Random springs in a harmonic chain: the zero-point energy

Atoms of mass 1 on the infinite chain have one displacement x each. A site has 2 neighbours. A bond costs ½K(x_i − x_j)², with K = 1, and each site has a tether 2x². Independently, with probability 1/4, each bond has its stiffness multiplied by 4.
Bound the quantum ground-state energy per atom, e, with ħ = 1.

Bounds and ranges, including those in percent, are rounded outwards (lower ends down, upper ends up). Gaps and other percentages come from the printed bounds.

Let ξ = 1 or 4 be the factor on a bond's stiffness, so that ξ_k = ⟨ξᵏ⟩ = 7/4, 19/4, 67/4, 259/4. With D the force-constant matrix in mass-weighted coordinates, e = ½ tr √D per atom. This is 1.216006 to 1.216007 if every ξ = 1, and 1.677609 to 1.677610 if every ξ = 4. It is jointly concave in the ξ's and, as a trace norm, jointly convex in their square roots. By Jensen's inequality, the uniform crystal with ξ = 7/4 gives e ≤ 1.3497, and that with ξ = 25/16 = ⟨√ξ⟩² gives e ≥ 1.3177. Raising one ξ lowers D^(−1/2), and with it the slope of e in any other, so e is also concave in the probability. Two pure domains thus give e ≥ 3/4 × 1.216006 + 1/4 × 1.677609 ≥ 1.3314.

At most μ₀ = 1 mode per atom can have ω > 0. The moments μ_k = tr Dᵏ per atom are sums over closed walks on the springs. Staying on one has the weight K(1/m_i + 1/m_j), and stepping to another at the same atom ±K/m (a tether is a spring with one end fixed). Using one bond j times brings a factor ξ_j:
μ₁ = 4 + 2ξ₁ = 15/2
μ₂ = 16 + 16ξ₁ + 4ξ₂ + 2ξ₁² = 553/8
μ₃ = 64 + 96ξ₁ + 48ξ₂ + 24ξ₁² + 8ξ₃ + 12ξ₁ξ₂ = 3069/4
μ₄ = 256 + 512ξ₁ + 384ξ₂ + 192ξ₁² + 128ξ₃ + 192ξ₁ξ₂ + 16ξ₄ + 32ξ₁ξ₃ + 18ξ₂² + 4ξ₁²ξ₂ = 155877/16

Now 2e sums ω over the modes, and μ_k sums ω²ᵏ. By Hölder's inequality, e ≤ ½√(μ₀μ₁) ≤ 1.3694 and e ≥ ½√(μ₁³/μ₂) ≥ 1.2352. Polynomials that are nonnegative for ω ≥ 0 and have no odd power beyond ω, summed over the modes, do better:
(ω − 3)⁴(ω² + 12ω + 45) = ω⁶ − 45ω⁴ + 1215ω² − 3888ω + 3645 ≥ 0, so 7776e ≤ 3645μ₀ + 1215μ₁ − 45μ₂ + μ₃, or e ≤ 1.3393.
ω(ω − 3)²(ω − 4)²(61ω³ + 854ω² + 4309ω + 8232) = 61ω⁸ − 3194ω⁶ + 64621ω⁴ − 762480ω² + 1185408ω ≥ 0, so 2370816e ≥ 762480μ₁ − 64621μ₂ + 3194μ₃ − 61μ₄, or e ≥ 1.3109.

Such polynomials with n double roots need the moments up to μ_2n, and the best roots are Gauss nodes. The moments are exact, from an expansion in the fluctuations of ξ with the listed number of terms.
n | μ_2n/μ_(2n−1) | terms | e ≥ | e ≤ | gap/upper bound | seconds from n − 1 to n
2 | 12.7 | 24 | 1.3262 | 1.3370 | 0.81% | 0.003
3 | 14.6 | 64 | 1.33399 | 1.33562 | 0.12% | 0.003
4 | 15.5 | 156 | 1.335350 | 1.335477 | 0.0095% | 0.003
5 | 16.1 | 356 | 1.335448 | 1.335470 | 0.0016% | 0.005
6 | 16.6 | 784 | 1.335466 | 1.335469 | 0.00022% | 0.006
In all, 1.335466 ≤ e ≤ 1.335469.

The random mixture lies 0.304% to 0.306% above two pure domains. At other probabilities, with n = 15:
probability | μ₁ | μ₂ | e ≥ | e ≤ | excess over domains
0.1 | 6.6 | 50.18 | 1.264096 | 1.264097 | 0.152% to 0.153%
0.5 | 9 | 102.5 | 1.452318 | 1.452319 | 0.380% to 0.381%
0.75 | 10.5 | 138.125 | 1.566417 | 1.566418 | 0.269% to 0.270%
0.9 | 11.4 | 160.58 | 1.633492 | 1.633493 | 0.125% to 0.126%